Gap of a frustration-free condensate with 5 modes

N bosons with annihilators a, b, c, d, e have the Hamiltonian H/N, where H = B₁†B₁ + B₂†B₂ + B₃†B₃ + B₄†B₄ + 2B₅†B₅ + 2B₆†B₆ + 2B₇†B₇ and
B₁ = ac − 2b²
B₂ = 2ad − bc
B₃ = ae − bd
B₄ = 4ae − c²
B₅ = 4bd − c²
B₆ = 2be − cd
B₇ = ce − 2d²
Bound the least nonzero level Δ as N → ∞.

All bounds are rounded outwards (lower ones down, upper ones up).

H is a sum of positive terms hᵢⱼ, one for each pair of particles. On monomials in the creation operators it acts by differentiation, and is an integer matrix. It conserves n(b) + 2n(c) + 3n(d) + 4n(e). Two particles: H = [[1,−4], [−2,8]] on ac,b²; H = [[4,−2], [−2,1]] on ad,bc; H = [[17,−1,−8], [−1,33,−16], [−4,−8,6]] on ae,bd,c²; H = [[8,−4], [−4,2]] on be,cd; H = [[2,−8], [−4,16]] on ce,d²; and H = 0 on any other pair. So a pair term has norm at most 37.166.

Upper bounds. A condensate φ on which every B vanishes has zero energy. Move one boson to an eigenvector of the weighted sum of ∇B∇Bᵀ/|φ|². That state is an eigenstate of H/N up to an error of order 1/√N, so each nonzero eigenvalue x is at least Δ. For example, by amplitudes a:b:c:d:e,
1:0:0:0:0 has [[0,0,0,0,0], [0,0,0,0,0], [0,0,1,0,0], [0,0,0,4,0], [0,0,0,0,17]], x²(x − 1)(x − 4)(x − 17) = 0, so Δ ≤ 1.
0:0:0:0:1 has [[17,0,0,0,0], [0,8,0,0,0], [0,0,2,0,0], [0,0,0,0,0], [0,0,0,0,0]], x²(x − 2)(x − 8)(x − 17) = 0, so Δ ≤ 2.
16:8:8:2:1 has [[97,−290,32,120,272], [−290,1228,−712,240,32], [32,−712,1098,−1264,−1072], [120,240,−1264,3392,−512], [272,32,−1072,−512,4992]]/389, so Δ ≤ 3.739.
1:1:2:1:1 has [[25,−13,−16,3,17], [−13,61,−38,21,7], [−16,−38,54,−38,−16], [3,21,−38,77,−25], [17,7,−16,−25,33]]/8, x²(8x³ − 250x² + 2391x − 7125) = 0, so Δ ≤ 6.220.
1:2:8:8:16 has [[4672,−320,−1048,0,272], [−320,4288,−1528,0,248], [−1048,−1528,1413,−1156,128], [0,0,−1156,2312,−578], [272,248,128,−578,177]]/389, so Δ ≤ 7.324.

Lower bounds. H² sums products of pair terms that coincide (≥ 0), share one particle (T) or are disjoint (R ≥ 0). If T + tR ≥ κH for n particles and some fixed t, averaging over the n-subsets of N particles gives T + tR(n − 3)/(N − 3) ≥ κH(N − 2)/(n − 2). For large N the left side is at most H², so Δ ≥ κ/(n − 2). For n = 3, κ is the least generalized eigenvalue away from the zero mode. On the worst classes of connected states on which H acts:
a²c,ab²: H = [[2,−4], [−4,8]], T = [[2,−4], [−4,8]], κ = 1
a²d,abc,b³: H = [[8,−2,0], [−4,2,−12], [0,−2,24]], T = [[32,−10,24], [−20,22,−204], [8,−34,384]], κ² − 20κ + 63 = 0, κ = 10 − √37
a²e,abd,ac²,b²c: H = [[34,−1,−8,0], [−2,37,−16,−4], [−8,−8,8,−4], [0,−2,−4,10]], T = [[578,−21,−152,36], [−42,269,−72,−104], [−152,−36,58,−4], [36,−52,−4,42]], 192κ³ − 5293κ² + 36970κ − 49625 = 0, κ = 1.755
abe,acd,b²d,bc²: H = [[25,−4,−2,−8], [−4,7,−4,−4], [−1,−2,74,−16], [−4,−2,−16,8]], T = [[273,−68,−82,−48], [−68,32,−216,56], [−41,−108,3234,−680], [−24,28,−680,154]], 360κ³ − 20187κ² + 198187κ − 175552 = 0, κ = 0.9824
ace,ad²,b²e,bcd,c³: H = [[20,−8,−4,−1,−24], [−4,24,0,−2,0], [−2,0,24,−4,0], [−1,−4,−8,36,−48], [−4,0,0,−8,18]], T = [[170,−204,−132,154,−360], [−102,288,32,−106,192], [−66,32,384,−198,240], [154,−212,−396,478,−720], [−60,64,80,−120,216]], 351κ⁴ − 15480κ³ + 214926κ² − 1099988κ + 1841696 = 0, κ = 3.646
ade,bce,bd²,c²d: H = [[21,−2,−2,−8], [−2,11,−8,−8], [−1,−4,82,−16], [−4,−4,−16,10]], T = [[137,−14,−90,−32], [−14,68,−468,56], [−45,−234,4290,−816], [−16,28,−816,184]], 559κ³ − 35039κ² + 316308κ − 726768 = 0, κ = 3.801
ae²,bde,c²e,cd²: H = [[34,−1,−8,0], [−2,41,−16,−8], [−8,−8,10,−8], [0,−4,−8,20]], T = [[578,−25,−168,72], [−50,545,−120,−280], [−168,−60,88,−32], [72,−140,−32,168]], 209κ³ − 7679κ² + 82670κ − 220600 = 0, κ = 3.981
ce²,d²e: H = [[4,−8], [−8,16]], T = [[8,−16], [−16,32]], κ = 2
So Δ ≥ 0.982.
For n = 4, t = 1, κ is the least generalized eigenvalue away from the zero mode. On the worst classes of connected states on which H acts:
a³c,a²b²: H = [[3,−4], [−6,8]], T + R = [[6,−8], [−12,16]], κ = 2
a³e,a²bd,a²c²,ab²c,b⁴: H = [[51,−1,−8,0,0], [−3,41,−16,−4,0], [−12,−8,10,−4,0], [0,−4,−8,11,−24], [0,0,0,−2,48]], T + R = [[1734,−42,−304,36,0], [−126,570,−144,−124,96], [−456,−72,124,−16,96], [108,−124,−32,126,−1200], [0,8,16,−100,1920]], κ = 3.601
a²de,abce,abd²,ac²d,b³e,b²cd,bc³: H = [[42,−2,−2,−8,0,0,0], [−4,29,−8,−8,−12,−2,−24], [−2,−4,90,−16,0,−4,0], [−8,−4,−16,16,0,−4,−6], [0,−2,0,0,48,−4,0], [0,−1,−4,−4,−12,78,−48], [0,−4,0,−2,0,−16,21]], T + R = [[1156,−92,−148,−248,24,44,96], [−184,583,−664,−64,−792,254,−552], [−148,−332,5644,−1016,96,−580,384], [−248,−32,−1016,362,96,−172,96], [8,−132,32,32,1920,−460,240], [44,127,−580,−172,−1380,4396,−2856], [32,−92,128,32,240,−952,714]], κ = 5.015
ce³,d²e²: H = [[6,−8], [−12,16]], T + R = [[24,−32], [−48,64]], κ = 4
So Δ ≥ 1.

Lower bounds on Δ as n grows. Knabe's version uses only the n-particle gap ε and the pair term's norm, and the other columns are κ/(n − 2):
n | largest matrix | gap ε of H ≥ | Knabe (ε − 37.166)/(n − 2) | t = 0 | t = 1 | t = 100 | seconds
3 | 5 | 8.937 | none | 0.982 | 0.982 | 0.982 | 0.08
4 | 8 | 11 | none | 1 | 1 | 1 | 0.1
5 | 12 | 12 | none | 1 | 1 | 1 | 0.2
7 | 24 | 14 | none | 1 | 1 | 1 | 0.3
10 | 55 | 17 | none | 1 | 1 | 1 | 1
15 | 150 | 21.99 | none | 0.999999 | 0.999999 | 0.999999 | 2

So Δ = 1 exactly. A worst state (uncertified) at n = 15, t = 100 has mean composition 91:5:4:≈0:≈0%, against 100:0:0:0:0% for the best condensate above.